An entropy bound for a polygonal well

(a) A particle in the plane has H = −∇² + N² (ħ²/2m = 1), where N = max[3y − x, −3x − 2y, −x − 3y, x + y]. Enclose its lowest energy E₀.
(b) As in (a), with N = max[3y − x, −3x − 2y, −x − 3y, 2x + y].
(c) As in (a), with N = max[3y − x, −3x − 2y, −x − 3y, 3x + y].

Bounds are rounded outwards (lower ones down, upper ones up). Percentage gaps come from the rounded numbers as printed.

(a) Cut the polygon N ≤ 1 into triangles from the origin. The polygon's sides are
  3y − x = 1 from (1/2, 1/2) to (−5/11, 2/11): area 7/44, |∇N|² = 10
  −3x − 2y = 1 from (−5/11, 2/11) to (−1/7, −2/7): area 6/77, |∇N|² = 13
  −x − 3y = 1 from (−1/7, −2/7) to (2, −1): area 5/14, |∇N|² = 10
  x + y = 1 from (2, −1) to (1/2, 1/2): area 3/4, |∇N|² = 2
So its area is A = 7/44 + 6/77 + 5/14 + 3/4 = 207/154, and |∇N|² has the mean μ = (35/22 + 78/77 + 25/7 + 3/2)/(207/154) = 394/69.

The logarithmic Sobolev inequality and Gibbs's principle give βE₀ ≥ 2 + ln(πβ/Z) for every β > 0, where Z = ∫exp(−βN²) = A/β. The best β makes the right side 2. The logarithmic Sobolev bound is E₀ ≥ 2√(π/A) = 2√(154π/207) = 2√3542·√π/69 > 3.05.

The state exp(−aN²/2) has the energy μa + 1/a. The best width of the trial state gives E₀ ≤ 2√μ = 2√(394/69) = 2√27186/69 < 4.78.

So 3.05 ≤ E₀ ≤ 4.78, a gap of 36% of the upper bound. A grid gives about 3.58 (uncertified).

(b) The polygon's sides are
  3y − x = 1 from (2/7, 3/7) to (−5/11, 2/11): area 19/154, |∇N|² = 10
  −3x − 2y = 1 from (−5/11, 2/11) to (−1/7, −2/7): area 6/77, |∇N|² = 13
  −x − 3y = 1 from (−1/7, −2/7) to (4/5, −3/5): area 11/70, |∇N|² = 10
  2x + y = 1 from (4/5, −3/5) to (2/7, 3/7): area 9/35, |∇N|² = 5
So its area is A = 19/154 + 6/77 + 11/70 + 9/35 = 237/385, and |∇N|² has the mean μ = (95/77 + 78/77 + 11/7 + 9/7)/(237/385) = 655/79.

The logarithmic Sobolev bound is E₀ ≥ 2√(π/A) = 2√(385π/237) = 2√91245·√π/237 > 4.51.

The best width of the trial state gives E₀ ≤ 2√μ = 2√(655/79) = 2√51745/79 < 5.76.

So 4.51 ≤ E₀ ≤ 5.76, a gap of 22% of the upper bound. A grid gives about 4.82 (uncertified).

(c) The polygon's sides are
  3y − x = 1 from (1/5, 2/5) to (−5/11, 2/11): area 6/55, |∇N|² = 10
  −3x − 2y = 1 from (−5/11, 2/11) to (−1/7, −2/7): area 6/77, |∇N|² = 13
  −x − 3y = 1 from (−1/7, −2/7) to (1/2, −1/2): area 3/28, |∇N|² = 10
  3x + y = 1 from (1/2, −1/2) to (1/5, 2/5): area 3/20, |∇N|² = 10
So its area is A = 6/55 + 6/77 + 3/28 + 3/20 = 171/385, and |∇N|² has the mean μ = (12/11 + 78/77 + 15/14 + 3/2)/(171/385) = 200/19.

The logarithmic Sobolev bound is E₀ ≥ 2√(π/A) = 2√(385π/171) = 2√7315·√π/57 > 5.31.

The best width of the trial state gives E₀ ≤ 2√μ = 2√(200/19) = 20√38/19 < 6.49.

So 5.31 ≤ E₀ ≤ 6.49, a gap of 18% of the upper bound. A grid gives about 5.57 (uncertified).